Bounds on the charge gap of an acyclic C₁₂H₁₄ non-Kekulé diradical in the extended Hubbard model

The molecule is C₁₂H₁₄, with the SMILES [CH2]C([CH2])=C(C=C)C=C(C=C)C=C. Its 12 carbons, numbered in that order, have one π orbital each, and the 11 bonds are 1–2–3, 4–5–6, 7–8–9–10, 11–12, 2–4, 4–7 and 8–11. The Hamiltonian is H = −t Σ hᵢⱼ + U Σ nᵢ↑nᵢ↓ + V Σ (nᵢ − 1)(nⱼ − 1), where hᵢⱼ = Σσ (c†ᵢσ cⱼσ + h.c.) hops along a bond. Here t = 1, U = 6 and V = 1.5 on the bonds, so energies are in units of t.

E(N) is the lowest energy of this finite lattice model with N π electrons and any spin. We bound Δ = E(13) + E(11) − 2E(12), the model's ionization energy less its electron affinity.

Bounds are rounded outwards (lower ones down, upper ones up). Differences and percentages come from the printed numbers.

The Hückel levels are ±2.187, ±1.813, ±1.203, ±1, ±0.695 and 0 (twice), so 12 free electrons leave an open shell, with two in the two orbitals at 0. The interaction alone is least for occupations such as 111111111110, 111111111111 and 211111111111, with 11, 12 and 13 electrons. The graph is bipartite, so particle–hole symmetry gives E(13) = E(11) + 6.

energy | N = 11 | N = 12 | N = 13 | second difference
free electrons | −13.796 | −13.796 | −13.796 | 0.000
least interaction energy | 0 | 0 | 6 | 6
best determinant found (upper bounds) | −5.665 | −4.544 | 0.335 | 3.758
Lanczos vector (upper bounds) | −7.244 | −5.677 | −1.244 | 2.866

The Lanczos vectors have spins 1/2, 1 and 1/2. To prove Δ > 0, lower bounds on E(11) and E(13) must add up to more than 2×(−5.677) = −11.354. For each N we minimize ⟨H⟩ over moments for which ⟨A†B⟩ is a positive semidefinite matrix and ⟨A†(Σnᵢ − N)⟩ = 0, averaging over the four permutations of the atoms that preserve H, and verify the dual solution in interval arithmetic. For N = 11 and 13 every multiplet has a member with total Sᶻ = ½, so that is fixed too. Rung 0 draws A and B from 1, cᵢσ, nᵢ, nᵢ↑nᵢ↓, cᵢ↑cᵢ↓ and the spins Sᵢ, and each later rung adds a family, all together with adjoints, spin-rotated images and i ↔ j.

rung | added | most moments | seconds | E(11) ≥ | E(12) ≥ | E(13) ≥ | Δ ≥ | Δ ≤
0 | – | 538 | 1.2 | −14.951 | −13.797 | −8.951 | −12.548 | 19.106
1 | nᵢ↓cᵢ↑ on the 12 atoms | 772 | 1.5 | −10.587 | −8.337 | −4.587 | −3.820 | 8.186
2 | c†ᵢσ cⱼσ′ and cᵢσ cⱼσ′ on the 11 bonds | 1850 | 12 | −8.622 | −6.553 | −2.622 | 0.110 | 4.618
3 | Sᶻᵢcⱼ↑ + S⁻ᵢcⱼ↓ on the 11 bonds | 2516 | 23 | −8.284 | −6.181 | −2.284 | 0.786 | 3.874
4 | nᵢcⱼ↑ on the 11 bonds | 3560 | 53 | −8.033 | −6.133 | −2.033 | 1.288 | 3.778

Rung 2 is the first to prove Δ > 0. By the last, 12 electrons are favoured over both 11 and 13 for every chemical potential between −5.677 + 8.033 = 2.356 and −2.033 + 5.677 = 3.644. The last brackets on the three energies are 0.789, 0.456 and 0.789 wide, which makes that on Δ 2.490 wide, or 87% of the trial states' |Δ|.

Rung 3 gives these bounds when it is told less about the sector.

rung 3 with | E(11) ≥ | E(12) ≥ | E(13) ≥ | Δ ≥ | Δ ≤
no condition on Sᶻ | −8.325 | −6.181 | −2.325 | 0.704 | 3.874
only ⟨Σnᵢ⟩ = N | −8.330 | −6.181 | −2.330 | 0.694 | 3.874

These are some of the last rung's uncertified moments, with the symmetry-averaged trial states' in brackets.

moment | N = 11 | N = 12 | N = 13
⟨n₁⟩ | 0.930 (0.956) | 1.000 (1.000) | 1.070 (1.044)
⟨n₂⟩ | 0.917 (0.960) | 1.000 (1.000) | 1.083 (1.040)
⟨n₄⟩ | 0.865 (0.795) | 1.000 (1.000) | 1.135 (1.205)
⟨n₅⟩ | 0.931 (0.950) | 1.000 (1.000) | 1.069 (1.050)
⟨n₆⟩ | 0.938 (0.922) | 1.000 (1.000) | 1.062 (1.078)
⟨n₇⟩ | 0.882 (0.903) | 1.000 (1.000) | 1.117 (1.097)
⟨n₈⟩ | 0.861 (0.804) | 1.000 (1.000) | 1.139 (1.196)
Σ⟨nᵢ↑nᵢ↓⟩ | 0.742 (0.808) | 0.903 (0.899) | 1.742 (1.808)

For other values of V rung 3 gives:

V | E(11) | E(12) | E(13) | Δ ≥ | trial Δ | Δ ≤
0 | [−6.779, −6.159] | [−5.010, −4.613] | [−0.779, −0.159] | 1.668 | 2.908 | 3.702
0.75 | [−7.472, −6.627] | [−5.538, −5.093] | [−1.472, −0.627] | 1.242 | 2.932 | 3.822
3 | [−11.128, −9.624] | [−8.707, −7.422] | [−5.128, −3.624] | −1.412 | 1.596 | 4.166
6 | [−33.756, −32.207] | [−29.870, −26.109] | [−27.756, −26.207] | −9.294 | −6.196 | 1.326